Weighted cluster bounds for the Hubbard model on the zigzag ladder at n = 1

Spin-½ electrons move on an infinite one-dimensional lattice. The bonds are of two types:
  α (first neighbours): j–(j+1), with t = 1
  β (second neighbours): j–(j+2), with t = 0.8
Each site has four bonds.

  H = −Σ_bonds t T_ij + Σ_sites U d_i,

with T_ij = Σ_σ (c†_iσ c_jσ + h.c.), n_i = n_i↑ + n_i↓ and d_i = n_i↑ n_i↓. Here U = 12. There is n = 1 electron per site, and e is the ground-state energy per site. How well do clusters of 2 to 8 sites, and stars, bound e from below?

Bounds are rounded outwards (lower ones down, upper ones up), and levels are rounded down unless marked “about”. Unless stated otherwise, gaps and percentages come from the printed numbers.

Single bonds. Sharing each site's terms equally among its bonds writes H − μ Σ n_i, with μ = 1, as a sum of two-site operators h.
  α, 1 per cell: h = −T_12 + 3(d_1 + d_2) − 0.25(n_1 + n_2). Its covalent and even ionic singlets form [[−0.5, −2], [−2, 2.5]]. With N = 0 to 4 electrons the lowest levels are 0, −1.25, −1.5, 1.25 and 5.
  β, 1 per cell: h = −0.8 T_12 + 3(d_1 + d_2) − 0.25(n_1 + n_2). Its covalent and even ionic singlets form [[−0.5, −1.6], [−1.6, 2.5]]. The levels are 0, −1.05, 1 − 0.1√481 ≥ −1.1932, 1.45 and 5.
A cell has ⟨Σ n_i⟩ = 1, so e ≥ −1.5 − 1.1932 + 1 = −1.6932.

Stars. Give each site its own terms, with μ = 6, and half of each of its bonds. Its neighbours then enter through a single orbital 2, with hopping ½√(Σt²).
  Σt² = 2 × 1² + 2 × 0.8², so h = −√0.82 T_12 + 12 d_1 − 6 n_1, with lowest levels 0, −3 − 0.1√982 ≥ −6.1337, −3 − 0.2√307 ≥ −6.5043, −3 − 0.1√982 ≥ −6.1337 and 0 for N = 0 to 4.
So e ≥ −6.5043 + 6 = −0.5043.

Upper bounds come from trial states. Uncorrelated sites, filled at random so as to minimize just the on-site terms, have energy 0. A Hartree–Fock state in a tripled cell (local spins up to 0.48, hardly any net spin) gives e ≤ −0.20085. Matrix-product states of bond dimension 16, 40 and 100 give e ≤ −0.25079, −0.25232 and −0.25234. A gap is the distance from a lower bound to −0.25234, relative to the energy 0.25234 gained over the uncorrelated sites.

Anderson's clusters. Averaging a ground state over the lattice's symmetries keeps its energy and gives equivalent terms equal means. So if a cluster operator h has the same total coefficient, for each type of term, as one cell of H − μ Σ n_i, then e − μ = ⟨h⟩, which is at least the lowest level λ of h over all sectors of particle number and Sᶻ. Each bound has its own best μ, and a cluster's means refer to a mixture of the lowest states of h with the right density. The table gives the lower bound on e when each total is shared equally, and when the shares are optimized.
row | sites | shape | bonds | largest sector | equal weights | optimized | gap | seconds
(a) | 0 1 2 | triangle | 2α 1β | 9 | −0.68301 | −0.54191 | 115% | <0.1
(b) | 0 1 2 3 | two triangles | 3α 2β | 36 | −0.49835 | −0.47823 | 90% | 0.1
(c) | 0 1 2 3 4 | three triangles | 4α 3β | 100 | −0.38308 | −0.30928 | 23% | 0.2
(d) | 0 1 2 3 4 5 | four triangles | 5α 4β | 400 | −0.36715 | −0.28059 | 11% | 0.6
(e) | 0 1 2 3 4 5 6 | five triangles | 6α 5β | 1225 | −0.32823 | −0.26788 | 6.2% | 2
(f) | 0 1 2 3 4 5 6 7 | six triangles | 7α 6β | 4900 | −0.32805 | −0.26122 | 3.5% | 14
Optimized, (c) with 5 sites beats every equal-weight row.

Number the sites as listed, from 1. Row (a) has bonds α 12 23, β 13. Its optimized weights, at μ = 7.75, round to
  h = −(T_12 + T_23)/2 − 0.8 T_13 + 11.98(d_1 + d_3)/2 + 0.02 d_2 − 7.68(n_1 + n_3)/2 − 0.07 n_2.
With 0, 1, 2, … electrons the lowest levels are about 0.00, −4.75, −8.295, −8.293, −8.284, −6.45, −3.50. The proved minimum gives e ≥ −8.29535 + 7.75 = −0.54535. A separate certificate, not shown, has less rounded coefficients, and its own minimum over all particle numbers gives −0.54191.

Row (c) has bonds α 12 23 34 45, β 13 24 35. Its optimized weights, at μ = 6, round to
  h = −0.21(T_12 + T_45)/2 − 0.79(T_23 + T_34)/2 − 0.66(T_13 + T_35)/2 − 0.14 T_24 + 1.01(d_1 + d_5)/2 + 2.73(d_2 + d_4)/2 + 8.26 d_3 − 0.64(n_1 + n_5)/2 − 1.33(n_2 + n_4)/2 − 4.03 n_3.
The levels are about 0.00, −4.18, −5.26, −5.76, −6.11, −6.311, −6.19, −5.90, −5.22, −4.36, 0.00. The proved minimum gives e ≥ −6.31097 + 6 = −0.31097. A separate certificate with less rounded coefficients gives −0.30928.

Row (d) has bonds α 12 23 34 45 56, β 13 24 35 46. Its optimized weights, at μ = 5.57, round to
  h = −0.11(T_12 + T_56)/2 − 0.49(T_23 + T_45)/2 − 0.4 T_34 − 0.34(T_13 + T_46)/2 − 0.46(T_24 + T_35)/2 + 0.16(d_1 + d_6)/2 + 1.9(d_2 + d_5)/2 + 9.94(d_3 + d_4)/2 − 0.03(n_1 + n_6)/2 − 0.83(n_2 + n_5)/2 − 4.71(n_3 + n_4)/2.
The levels are about 0.00, −2.86, −5.03, −5.45, −5.837, −5.847, −5.851, −5.77, −5.69, −5.17, −4.58, −2.16, 0.86. The proved minimum gives e ≥ −5.85127 + 5.57 = −0.28127. A separate certificate with less rounded coefficients gives −0.28059.

Row (e) has bonds α 12 23 34 45 56 67, β 13 24 35 46 57. In its certificate, at μ = 5.88, h is the sum over rows of the coefficient times the average of the operators.
operators | equal share | mean at equal shares (uncertified) | optimized coefficient, rounded
T_ij on α bonds, total −1:
  T_12, T_67 | 1/3 | 0.53 | −0.06
  T_23, T_56 | 1/3 | 0.25 | −0.31
  T_34, T_45 | 1/3 | 0.18 | −0.63
T_ij on β bonds, total −0.8:
  T_13, T_57 | 2/5 | 0.22 | −0.21
  T_24, T_46 | 2/5 | 0.42 | −0.35
  T_35 | 1/5 | 0.59 | −0.24
d_i, total 12:
  d_1, d_7 | 2/7 | 0.02 | 0.05
  d_2, d_6 | 2/7 | 0.02 | 1.06
  d_3, d_5 | 2/7 | 0.03 | 6.48
  d_4 | 1/7 | 0.03 | 4.41
n_i, total −5.88:
  n_1, n_7 | 2/7 | 1.00 | −0.03
  n_2, n_6 | 2/7 | 1.00 | −0.54
  n_3, n_5 | 2/7 | 1.01 | −3.16
  n_4 | 1/7 | 1.00 | −2.15
The levels are about 0.00, −2.50, −4.41, −5.57, −5.90, −6.110, −6.141, −6.148, −6.133, −6.111, −5.87, −5.55, −4.15, −2.23, 0.24. The proved minimum gives e ≥ −6.14810 + 5.88 = −0.26810. A separate certificate with less rounded coefficients gives −0.26788. Equal weights let ⟨T_35⟩ exceed ⟨T_13⟩ by 0.37, and the optimum brings both to about 0.28.

Reweighting (e) gains 0.06035, or 80% of its gap at equal weights. By the unrounded bounds of separate runs, reweighting only T_ij gives 13% of that gain, only d_i gives 7% and only n_i gives 2%. Reweighting all but T_ij gives 10%, all but d_i gives 13% and all but n_i gives 33%.

The gap 0.01554 of (e) splits among the terms of H by the difference of their uncertified means:
term | coefficient per site | mean in the bound | in the best trial state | part of the gap
T_ij on α bonds | −1 | 0.30199 | 0.33295 | −0.0310
T_ij on β bonds | −0.8 | 0.27662 | 0.18649 | 0.0721
d_i | 12 | 0.02128 | 0.01915 | −0.0256

Result: −0.26122 ≤ e ≤ −0.25234, a gap of 3.5%. The lower bound comes from row (f), by a separate certificate that is not shown. The best mean-field energy found, −0.20085, is too high by 0.05149 to 0.06037.